An atom without the Pauli principle: 27 bosons around a charge 27

In atomic units and in the continuum, 27 bosons of unit mass around a fixed charge 27 have H = Σ (pᵢ²/2 − 27/rᵢ) + Σ 1/rᵢⱼ, with 351 pairs. Bound the lowest energy E.

Final and intermediate bounds are rounded outwards (lower ones down, upper ones up), with their coefficients rounded in the safe direction. Gaps and percentages come from the printed numbers.

1. No repulsion. All 27 can be in 1s, so E ≥ −27·27²/2 = −19683/2 ≥ −9842.

2. Pair projections. Let Pᵢ project particle i on e^(−27r), outside which its energy is at least −729/8. Two particles in e^(−27r) have ⟨r₁₂⟩ = 35/432, so by Cauchy–Schwarz 1/rᵢⱼ ≥ (432/35)PᵢPⱼ. With n = Σ Pᵢ,
H ≥ −19683/8 − 2187n/8 + (216/35)n(n − 1).
Raising n lowers this while n < 2835/128, so the worst n is 23: E ≥ −19683/8 − 50301/8 + 109296/35 = −196884/35 ≥ −5626.

3. Hulthén screening. With v = δ/(e^(δr) − 1), 27 bosons in the potential −27v have at least S = −(27/2)(27 − δ/2)² = −19683/2 + 729δ/2 − 27δ²/8. A cloud with potential Q(1/r − v) turns p²/2 − 27/r into Q/27 of the screened operator plus 1 − Q/27 of the bare one, and each is filled separately. The kernel w = 1/r − v has a positive Fourier transform (Mathieu's inequality), and w(0) = δ/2. So the w-energy of 27 unit charges and a central −Q, self-energies included, isn't negative: Σ 1/rᵢⱼ ≥ QΣ w(rᵢ) − (27 + Q²)δ/4. The rows show the best Q from a scan of integers, and a few others.
Q = 13: E ≥ (13/27)S − (14/27)·9842 − (27/4 + 169/4)δ ≥ −9842 + 126.5δ − 1.625δ², at least −7381 for δ = 39.
Q = 19: E ≥ (19/27)S − (8/27)·9842 − (27/4 + 361/4)δ ≥ −9842 + 159.5δ − 2.375δ², at least −7165 for δ = 34.
Q = 27: E ≥ S − (27/4 + 729/4)δ ≥ −9842 + 175.5δ − 3.375δ², at least −7561 for δ = 26.

4. Onsager's inequality with a fitted potential. The kernel (1 − e^(−μr))/r < 1/r is positive definite, and completing its square about a potential u(r)/r with u(0) = 0 gives Σ 1/rᵢⱼ ≥ Σ u(rᵢ)/rᵢ − ½∫(u′² + u″²/μ²)dr − 27μ/2. Choose a positive orbital φ with the cusp 27, and read off the Φ = u/r that makes it the ground state of p²/2 − 27/r + Φ. The rows are at and near φ's optimized power.
For φ = y·e^(−15r) with y = 1/(1 + 12r), the level is −112.5 and Φ = 324y + 144y². Then u′ = 180y² + 288y³, u″ = −12(360y³ + 864y⁴) and dr = −dy/(12y²), so
∫u′² = (180²/3 + 180·144 + 0.8·144²)/12 ≤ 4443, ∫u″² = 12·(0.8·180² + 4·180·144 + 36·144²/7) ≤ 2835000,
and μ = 60 gives E ≥ −27·112.5 − 4443/2 − 2835000/(2·60²) − 810 ≥ −6463.
For φ = y^2.2·e^(−9.4r) with y = 1/(1 + 8r), the level is −44.18 and Φ = 306.24y + 225.28y². Then u′ = 80.96y² + 450.56y³, u″ = −8(161.92y³ + 1351.68y⁴) and dr = −dy/(8y²), so
∫u′² = (80.96²/3 + 80.96·225.28 + 0.8·225.28²)/8 ≤ 7629, ∫u″² = 8·(0.8·80.96² + 4·80.96·225.28 + 36·225.28²/7) ≤ 2714000,
and μ = 60 gives E ≥ −27·44.18 − 7629/2 − 2714000/(2·60²) − 810 ≥ −6195.

5. A trial state. All 27 in e^(−ζr), where ⟨1/r₁₂⟩ = 5ζ/8, have ⟨H⟩ = 27ζ²/2 − 729ζ + 1755ζ/8. At ζ = 151/8, E ≤ −27·(151/8)²/2 ≤ −4809.

Result: −5626 ≤ E ≤ −4809. Relative to the trial energy's rise above step 1, 5033, the gaps are 16.2% (pair projections), 46.8% (Onsager, Hulthén cloud) and 27.5% (Onsager, fitted orbital). The best product state has −4948 (uncertified), 678 above the lower bound and 139 below the upper. For the power 2.2, the terms in μ come to about 1187, or 85.6% of that bound's gap of 1386.

Second case. 27 bosons of unit mass around a fixed charge 34 have H = Σ (pᵢ²/2 − 34/rᵢ) + Σ 1/rᵢⱼ, with 351 pairs.

1. No repulsion. All 27 can be in 1s, so E ≥ −27·34²/2 ≥ −15610.

2. Pair projections. Let Pᵢ project particle i on e^(−34r), outside which its energy is at least −289/2. Two particles in e^(−34r) have ⟨r₁₂⟩ = 35/544, so by Cauchy–Schwarz 1/rᵢⱼ ≥ (544/35)PᵢPⱼ. With n = Σ Pᵢ,
H ≥ −7803/2 − 867n/2 + (272/35)n(n − 1).
Raising n lowers this while n < 1785/64, so the worst n is 27: E ≥ −7803/2 − 23409/2 + 190944/35 = −355266/35 ≥ −10160.

3. Onsager's inequality with a fitted potential. The kernel (1 − e^(−μr))/r < 1/r is positive definite, and completing its square about a potential u(r)/r with u(0) = 0 gives Σ 1/rᵢⱼ ≥ Σ u(rᵢ)/rᵢ − ½∫(u′² + u″²/μ²)dr − 27μ/2.
For φ = y^0.7·e^(−21.4r) with y = 1/(1 + 18r), the level is −228.98 and Φ = 496.44y + 192.78y². Then u′ = 303.66y² + 385.56y³, u″ = −18(607.32y³ + 1156.68y⁴) and dr = −dy/(18y²), so
∫u′² = (303.66²/3 + 303.66·192.78 + 0.8·192.78²)/18 ≤ 6612, ∫u″² = 18·(0.8·303.66² + 4·303.66·192.78 + 36·192.78²/7) ≤ 8984000,
and μ = 90 gives E ≥ −27·228.98 − 6612/2 − 8984000/(2·90²) − 1215 ≥ −11260.
For φ = y^1.3·e^(−18.4r) with y = 1/(1 + 12r), the level is −169.28 and Φ = 474.24y + 215.28y². Then u′ = 258.96y² + 430.56y³, u″ = −12(517.92y³ + 1291.68y⁴) and dr = −dy/(12y²), so
∫u′² = (258.96²/3 + 258.96·215.28 + 0.8·215.28²)/12 ≤ 9599, ∫u″² = 12·(0.8·258.96² + 4·258.96·215.28 + 36·215.28²/7) ≤ 6180000,
and μ = 80 gives E ≥ −27·169.28 − 9599/2 − 6180000/(2·80²) − 1080 ≥ −10940.
For φ = y³·e^(−10r) with y = 1/(1 + 8r), the level is −50 and Φ = 432y + 384y². Then u′ = 48y² + 768y³, u″ = −8(96y³ + 2304y⁴) and dr = −dy/(8y²), so
∫u′² = (48²/3 + 48·384 + 0.8·384²)/8 ≤ 17150, ∫u″² = 8·(0.8·48² + 4·48·384 + 36·384²/7) ≤ 6672000,
and μ = 80 gives E ≥ −27·50 − 17150/2 − 6672000/(2·80²) − 1080 ≥ −11530.

4. A trial state. All 27 in e^(−ζr), where ⟨1/r₁₂⟩ = 5ζ/8, have ⟨H⟩ = 27ζ²/2 − 918ζ + 1755ζ/8. At ζ = 207/8, E ≤ −27·(207/8)²/2 ≤ −9030.

Result: −10160 ≤ E ≤ −9030. Relative to the trial energy's rise above step 1, 6580, the gaps are 17.2% (pair projections) and 29.0% (Onsager, fitted orbital). The best product state has −9170 (uncertified). For the power 1.3, the terms in μ come to about 1560, or 81.7% of that bound's gap of 1910.